Temple's bound for H₆⁵⁺ as a piece of the face-centred cubic lattice

Nuclei 1–6, each of charge 1, are fixed at (0,0,0), (0,1,1), (1,1,0), (2,1,1), (3,1,0) and (3,2,1), in units of 2.5/√2. An electron in ℝ³, at distances r₁, …, r₆ from them, has H = −½Δ − 1/r₁ − … − 1/r₆ in atomic units. We enclose its ground energy E from a trial function's mean ⟨H⟩ and variance σ².

Bounds are rounded outwards (lower ones down, upper ones up), and gaps come from the printed numbers. Each basis's ⟨H⟩ and Eckart's numerator are rounded up, and ρ and Eckart's denominator down.

The point group Ci makes the sites within {1,6}, {2,5} and {3,4} equivalent. The distances, which the sums use unrounded, are
site | to 1 | to 2 | to 3 | to 4 | to 5 | to 6 | others' charge/distance, summed | ⟨H⟩ in its 1s orbital
1 | 0 | 2.5 | 2.5 | 4.33 | 5.59 | 6.61 | 1.36 | −1.84
2 | 2.5 | 0 | 2.5 | 3.54 | 5.59 | 5.59 | 1.44 | −1.92
3 | 2.5 | 2.5 | 0 | 2.5 | 3.54 | 4.33 | 1.71 | −2.18

The ground state has no node, so the group leaves it unchanged, and all trial functions below are invariant too. If ρ is at most the next level of that symmetry, then ⟨(H−E)(H−ρ)⟩ ≥ 0, so E ≥ ⟨H⟩ − σ²/(ρ − ⟨H⟩) once ⟨H⟩ < ρ. Birman–Schwinger with N Sturmian shells on each of the 6 sites and a bounded tail certifies these floors under the first three such levels:
N | lowest | second | third | time
2 | −3.61 | −3.55 | −3.55 | 50 ms
4 | −2.50 | −2.19 | −2.11 | 50 ms
6 | −2.39 | −1.94 | −1.80 | 0.2 s
8 | −2.37 | −1.88 | −1.72 | 0.7 s
10 | −2.361 | −1.859 | −1.694 | 2.4 s
So take ρ = −1.86.

As a first trial function u, add up
2e^(−0.5rᵢ²) + 2e^(−3rᵢ²) for i = 1,6;
3e^(−0.5rᵢ²) + 2e^(−3rᵢ²) for i = 2,5;
e^(−0.1rᵢ²) + 10e^(−0.5rᵢ²) + 6e^(−3rᵢ²) for i = 3,4.
With T = −½Δ and V = T − H, normalized u has ⟨T⟩ = 0.465, ⟨V⟩ = 2.780, ‖Tu‖² = 0.831, 2⟨Tu,Vu⟩ = 3.880 and ⟨V²⟩ = 8.710. So ⟨H⟩ is in [−2.315, −2.314] and σ² = ‖Hu‖² − ⟨H⟩² ≈ 0.831 − 3.880 + 8.710 − 5.355, from unrounded integrals, is at most 0.306, which gives E ≥ −2.315 − 0.306/0.454 ≥ −2.99.

Now give each site Gaussians with exponents 0.025×2.5ʲ, j = 0–31 for s, 1–10 for p, 1–6 for d and 2–4 for f, and keep their combinations of that symmetry; the interval integrals take 17 s. Temple uses the Ritz vector, and Lehmann's bound is Temple's maximized over the basis, which grows in j or in angular momentum, whichever gives the smaller σ². The split is the percentage of σ² within 0.12 of a site, from 0.12 to 1.2, and beyond 1.2 (uncertified).
basis | size | ⟨H⟩ | σ² ≤ | split | Temple | Lehmann | its gap/(−E)
s, j≤3 | 12 | −2.281 | 0.376 | 36/52/12 | −3.18 | −3.08 | 34%
s, j≤6 | 21 | −2.326 | 0.256 | 74/18/8 | −2.88 | −2.79 | 20%
s, j≤10 | 33 | −2.328 | 0.0864 | 50/24/26 | −2.52 | −2.50 | 7.3%
sp, j≤10 | 123 | −2.3543 | 0.0427 | 93/3/4 | −2.441 | −2.435 | 3.4%
sp, j≤15 | 138 | −2.3543 | 0.00686 | 61/18/21 | −2.369 | −2.368 | 0.58%
sp, j≤20 | 153 | −2.35432 | 0.00314 | 15/39/46 | −2.3607 | −2.3601 | 0.25%
spd, j≤20 | 243 | −2.35510 | 0.000675 | 64/19/17 | −2.3565 | −2.3564 | 0.055%
spd, j≤25 | 258 | −2.355109 | 0.000299 | 20/43/37 | −2.35572 | −2.35560 | 0.021%
spdf, j≤25 | 321 | −2.355140 | 7.64×10⁻⁵ | 63/20/17 | −2.35530 | −2.35527 | 0.0055%
spdf, j≤31 | 339 | −2.3551405 | 3.57×10⁻⁵ | 20/43/37 | −2.355213 | −2.355188 | 0.0020%
In the last row Temple's bound is 3.57×10⁻⁵/0.495 ≈ 7.2×10⁻⁵ under ⟨H⟩, and beats the Sturmian floor −2.361.

Raising the top exponent from 238 to 23283 divides σ² by 6.2 and lifts Temple's bound by 0.072, while the unrounded ⟨H⟩ moves by 6×10⁻⁶. A missing cusp costs variance in proportion to (charge × ψ)² at the site. The best ψ has |ψ| = 0.10 at {1,6}, |ψ| = 0.14 at {2,5} and |ψ| = 0.38 at {3,4}, which, counting every site, predicts shares of 6%, 11% and 83%; within 0.12 of the sites, the row sp, j≤10 has 6%, 12% and 82%.

Leaving out some of the 339 functions moves the two unrounded bounds as follows:
left out | ⟨H⟩ rises by | Lehmann falls by
j>10 | 6.3×10⁻⁶ | 0.075
exponents up to 0.0625 | 3.8×10⁻⁷ | 2.8×10⁻⁶
p | 0.0011 | 0.0098
d | 0.00042 | 0.0026
f | 3.1×10⁻⁵ | 0.00033
those on {1,6} | 0.0030 | 0.0029
those on {2,5} | 0.0063 | 0.0055
those on {3,4} | 0.060 | 0.060

The second level's floor from N = 2, −3.55, is under E itself and can't serve as ρ. With ρ = −2.19 from N = 4, Temple's last gap would be 0.00022 in place of 7.2×10⁻⁵. Ignoring symmetry, ρ couldn't exceed the first excited level, about −2.144 (uncertified), which would widen the gap at least 2.3-fold. Lehmann's method with two levels under ρ = −1.7 gives E ≥ −2.355177. Its floor for the second level of this symmetry, with the second Ritz value, puts that level in [−1.84492, −1.84475], which is [0.51022, 0.51043] above E. By Eckart's inequality, at most (⟨H⟩ − E)/(ρ − E) ≤ 3.7×10⁻⁵/0.495 ≤ 7.5×10⁻⁵ of the last Ritz vector's squared norm lies outside the true state. Altogether −2.355177 ≤ E ≤ −2.3551405.